A one-dimensional cluster A₄B with contact forces

The real line holds four bosons A of mass 1 and one particle B of mass 3. H = Σpᵢ²/2mᵢ + Σgᵢⱼδ(xᵢ − xⱼ) over ten pairs (ħ = 1), where g(AA) = −3 and g(AB) = −2. Is A₄B stable, and where is the bottom E of its spectrum?

Decimal bounds, including those on the margin of stability, are rounded outwards (lower ones down, upper ones up). Percentages come from the printed bounds.

A pair of reduced mass μ has the cusp exp(−κ|x|), with κ = −μg: κ(AA) = 3 × 1/2 = 3/2 and κ(AB) = 2 × 3/4 = 3/2. So A₂ is bound at −½ × 3/2 × 3 = −9/4 and AB is bound at −½ × 3/2 × 2 = −3/2.

Hall–Post: the internal kinetic energy is the sum of the pairs' relative ones with weights (mᵢ + mⱼ)/7, and each weight divides that pair's energy. That gives E ≥ −6 × (9/4)/(2/7) − 4 × (3/2)/(4/7) = −231/4 = −57.7500.

Barta: E is at least the least Hψ/ψ of any positive ψ. The product ψ of the ten cusps cancels every δ, and decays in each gap at the rate a = Σκ of the pairs spanning it. With vᵢ = −∂ᵢ ln ψ/mᵢ, the three orderings up to reflection have
ordering | a | v | Hψ/ψ = −Σ½mv² | probability
AAAAB | 6, 9, 9, 6 | −6, −3, 0, 3, 2 | −18 − 9/2 − 9/2 − 6 = −33 | 2/5
AAABA | 6, 9, 9, 6 | −6, −3, 0, 1, 6 | −18 − 9/2 − 3/2 − 18 = −42 | 2/5
AABAA | 6, 9, 9, 6 | −6, −3, 0, 3, 6 | −18 − 9/2 − 9/2 − 18 = −45 | 1/5
The least value, in AABAA, proves E ≥ −45. The probabilities go as 1/Πa, halved for AABAA with no separate mirror image, and averaging gives E ≤ −39.

The v need not be a gradient. Squaring ∂ᵢ + mᵢvᵢ proves E ≥ −max Σ½mv² whenever the separation speeds of two neighbours, before and after their exchange, add up to at least −2g: 6 for AA and 4 for AB. The optimum rounds to this, with v reversed and negated in mirror images.
ordering | v | Σ½mv²
AAAAB | −6.41, −3.41, −0.41, 2.59, 2.54 | 39.4736
AAABA | −6.05, −3.05, −0.05, 1.27, 5.32 | 39.5243
AABAA | −5.68, −2.68, 0, 2.68, 5.68 | 39.4448
In AAABA, for instance, AA has 2 × 3 = 6, AB has 1.32 + 2.68 = 4 with AABAA and BA has 4.05 − 0.05 = 4 with AAAAB. Hence E ≥ −39.5243.

For an upper bound, let the rate in a gap depend freely on the two groups that it separates: a = 5.9 for A–A₃B, 7 for B–A₄, 9 for A₂–A₂B and 9.4 for AB–A₃.
ordering | probability | v | Σ½mv² | contacts Σga
AAAAB | 0.3564 | −5.9, −3.1, −0.4, 2.4, 7/3 | 33.34 | −17.7 − 27 − 28.2 − 14 = −86.9
AAABA | 0.4228 | −5.9, −3.1, −0.4, 7/6, 5.9 | 41.74 | −17.7 − 27 − 18.8 − 11.8 = −75.3
AABAA | 0.2208 | −5.9, −3.1, 0, 3.1, 5.9 | 44.42 | −17.7 − 18 − 18 − 17.7 = −71.4
The unrounded entries give E ≤ −39.2372, and sums of 3, 8 and 24 such functions, with identical particles told apart and then symmetrized, give −39.3247, −39.3552 and −39.3631 (9.8 s).

Against E ≤ −39.3631, relative gaps are 47% for Hall–Post, 14% for Barta and 0.32% for the unrounded v, whose bound is −39.4892 (10 ms). Uncertified, the optimum's multipliers (and the trial state) give probability 0.446 (0.434) to AAABA, 0.311 (0.334) to AAAAB and 0.243 (0.232) to AABAA, while ⟨δ⟩ is 2.96 (2.94) for AA and 3.22 (3.23) for AB.

The same bound on the fragments gives thresholds of −45/2 for B + A₄, at least −18.9972 for A + A₃B, −21/2 for AB + A₃ and at least −9.3340 for A₂ + A₂B. So A₄B is stable, by at least 16.8631 and at most 16.9892, against B + A₄.